Weighted cluster bounds for the extended Hubbard model on the hyperhoneycomb lattice at n = 1

Spin-½ electrons move on an infinite three-dimensional lattice with sites A, B, C and D in each cell. Each cell's bonds, with the far end's cell offset in brackets, are of two types:
  α (zigzag chains): A–B, C–D, B–A(1,0,0), D–C(0,1,0)
  β (between chains): B–C, D–A(0,0,1)
Each site has three bonds.

  H = Σ_bonds [−t T_ij + V q_i q_j] + Σ_sites (U/2) q_i²,

with T_ij = Σ_σ (c†_iσ c_jσ + h.c.) and q_i = n_i − 1. Here t = 1, V = 0.5 and U = 16. There is n = 1 electron per site, and e is the ground-state energy per site. How well do clusters of 2 to 8 sites bound e from below?

Bounds are rounded outwards (lower ones down, upper ones up), and levels are rounded down unless marked “about”. Unless stated otherwise, gaps and percentages come from the printed numbers.

Single bonds. Sharing each site's terms equally among its bonds writes H as a sum of two-site operators h.
  α, 4 per cell: h = −T_12 + 0.5 q_1 q_2 + (8/3)(q_1² + q_2²). Its covalent and even ionic singlets form [[0, −2], [−2, 29/6]]. With N = 0 to 4 electrons the lowest levels are 35/6, 5/3, 29/12 − (1/12)√1417 ≥ −0.7203, 5/3 and 35/6.
  β, 2 per cell: the same h as α.
The minima add, so e ≥ [4 × (−0.7203) + 2 × (−0.7203)]/4 ≥ −1.0805.

Upper bounds come from trial states. Uncorrelated sites, filled at random so as to minimize just the on-site terms, have energy 0. A Hartree–Fock state (local spins up to 0.49, hardly any net spin) gives e ≤ −0.1913. Separate rods holding 5/6 of the bonds, in matrix-product states of bond dimension 120, give e ≤ −0.1983. A gap is the distance from a lower bound to −0.1983, relative to the energy 0.1983 gained over the uncorrelated sites.

Anderson's clusters. Averaging a ground state over the lattice's symmetries keeps its energy and gives equivalent terms equal means. All sites are equivalent. So if a cluster operator h has the same total coefficient, for each type of term, as one cell of H, then 4e = ⟨h⟩, which is at least the lowest level λ of h over all sectors of particle number and Sᶻ. Particle–hole symmetry makes a chemical potential unnecessary. A cluster's means refer to the lowest state of h, or to a mixture if there are several. The table gives the lower bound on e when each total is shared equally, and when the shares are optimized. Sites are named by position, so B100 is site B of cell (1,0,0).
row | sites | shape | bonds | largest sector | equal weights | optimized | gap | seconds
(a) | A000 B000 C000 | path | 1α 1β | 9 | −0.7774 | −0.5658 | 185% | <0.1
(b) | A000 B000 C000 A100 | star | 2α 1β | 36 | −0.4970 | −0.3137 | 58% | <0.1
(c) | B000 C000 D000 B010 C010 | path | 2α 2β | 100 | −0.5565 | −0.4126 | 108% | <0.1
(d) | A000 B000 C000 D000 A100 | tree | 3α 1β | 100 | −0.4998 | −0.3042 | 53% | 0.1
(e) | B001 C100 D100 A101 B101 C110 | tree | 4α 1β | 400 | −0.5076 | −0.2824 | 42% | 0.2
(f) | A000 B000 C000 D000 A010 B010 C010 | path | 4α 2β | 1225 | −0.4768 | −0.4021 | 103% | 1
(g) | B001 C001 C100 D100 A101 B101 C110 | tree | 4α 2β | 1225 | −0.4633 | −0.2771 | 40% | 2
(h) | B001 C001 C100 D100 A101 B101 C101 C110 | tree | 4α 3β | 4900 | −0.4644 | −0.2739 | 38% | 8
(i) | A001 B001 C001 C100 D100 A101 B101 C110 | tree | 5α 2β | 4900 | −0.4390 | −0.2636 | 33% | 12
With equal weights (c), (d), (e) and (h) each lose to some smaller cluster. Optimized, (b) with 4 sites beats every equal-weight row.

Number the sites as listed, from 1. Row (a) has bonds α 12, β 23. Its optimized weights round to
  h = −4 T_12 − 2 T_23 + 6.34 q_1² + 25.71 q_2² − 0.05 q_3² + 2 q_1 q_2 + q_2 q_3.
With 0, 1, 2, … electrons the lowest levels are about 35.00, 5.40, −2.263, −2.263, −2.263, 5.40, 35.00. The proved minimum gives e ≥ −2.2630/4 ≥ −0.5658.

Row (d) has bonds α 12 25 34, β 23. Its optimized weights round to
  h = −3.7(T_12 + T_25)/2 − 0.3 T_34 − 2 T_23 + 2.22(q_1² + q_5²)/2 + 26.73 q_2² + 3.08 q_3² − 0.03 q_4² + 3.19(q_1 q_2 + q_2 q_5)/2 − 1.19 q_3 q_4 + q_2 q_3.
The levels are about 35.00, 3.70, 0.97, −0.28, −1.218, −1.217, −1.218, −0.28, 0.97, 3.70, 35.00. The proved minimum gives e ≥ −1.2185/4 ≥ −0.3047. A separate certificate, not shown, has less rounded coefficients, and its own minimum over all particle numbers gives −0.3042.

Row (e) has bonds α 14 23 36 45, β 34. Its optimized weights round to
  h = −4(T_14 + T_23 + T_36 + T_45)/4 − 2 T_34 + 1.92(q_1² + q_2² + q_5² + q_6²)/4 + 30.08(q_3² + q_4²)/2 + 2(q_1 q_4 + q_2 q_3 + q_3 q_6 + q_4 q_5)/4 + q_3 q_4.
The levels are about 35.00, 15.85, 1.11, 0.41, −0.33, −0.71, −1.129, −0.71, −0.33, 0.41, 1.11, 15.85, 35.00. The proved minimum gives e ≥ −1.1294/4 ≥ −0.2824.

Row (h) has bonds α 15 34 48 56, β 12 45 67. In its certificate, h is the sum over rows of the coefficient times the average of the operators.
operators | equal share | mean at equal shares (uncertified) | optimized coefficient, rounded
T_ij on α bonds, total −4:
  T_15, T_56 | 1/2 | 0.67 | −3
  T_34, T_48 | 1/2 | 0.70 | −1
T_ij on β bonds, total −2:
  T_12, T_67 | 2/3 | 0.47 | −0.25
  T_45 | 1/3 | 0.23 | −1.75
q_i², total 32:
  q_1², q_6² | 1/4 | 0.06 | 2.67
  q_2², q_7² | 1/4 | 0.02 | 0.01
  q_3², q_8² | 1/4 | 0.04 | 0.46
  q_4² | 1/8 | 0.09 | 12.55
  q_5² | 1/8 | 0.09 | 16.31
q_i q_j on α bonds, total 2:
  q_1 q_5, q_5 q_6 | 1/2 | −0.04 | −8.54
  q_3 q_4, q_4 q_8 | 1/2 | −0.04 | 10.54
q_i q_j on β bonds, total 1:
  q_1 q_2, q_6 q_7 | 2/3 | −0.02 | −0.96
  q_4 q_5 | 1/3 | −0.01 | 1.96
The levels are about 35.00, 9.73, 0.96, 0.08, −0.58, −1.064, −1.093, −1.096, −1.096, −1.096, −1.093, −1.064, −0.58, 0.08, 0.96, 9.73, 35.00. The proved minimum gives e ≥ −1.0960/4 = −0.2740. A separate certificate with less rounded coefficients gives −0.2739. Equal weights let ⟨T_12⟩ exceed ⟨T_45⟩ by 0.24, and the optimum brings both to about 0.31.

Reweighting (h) gains 0.1905, or 72% of its gap at equal weights. By the unrounded bounds of separate runs, reweighting only q_i² gives 55% of that gain, only T_ij gives 4% and only q_i q_j gives 1%. Reweighting all but q_i² gives 5%, all but T_ij gives 78% and all but q_i q_j gives 99%.

The gap 0.0756 of (h) splits among the terms of H by the difference of their uncertified means:
term | coefficient per site | mean in the bound | in the best trial state | part of the gap
T_ij on α bonds | −1 | 0.4086 | 0.2248 | 0.184
T_ij on β bonds | −0.5 | 0.3061 | 0.3241 | −0.009
q_i² | 8 | 0.0371 | 0.0243 | −0.102
q_i q_j on α bonds | 0.5 | −0.0134 | −0.0069 | 0.003
q_i q_j on β bonds | 0.25 | −0.0095 | −0.0100 | −0.0001

Result: −0.2636 ≤ e ≤ −0.1983, a gap of 33%. The lower bound comes from row (i), by a separate certificate that is not shown. The best mean-field energy found, −0.1913, is too high by 0.0070 to 0.0723.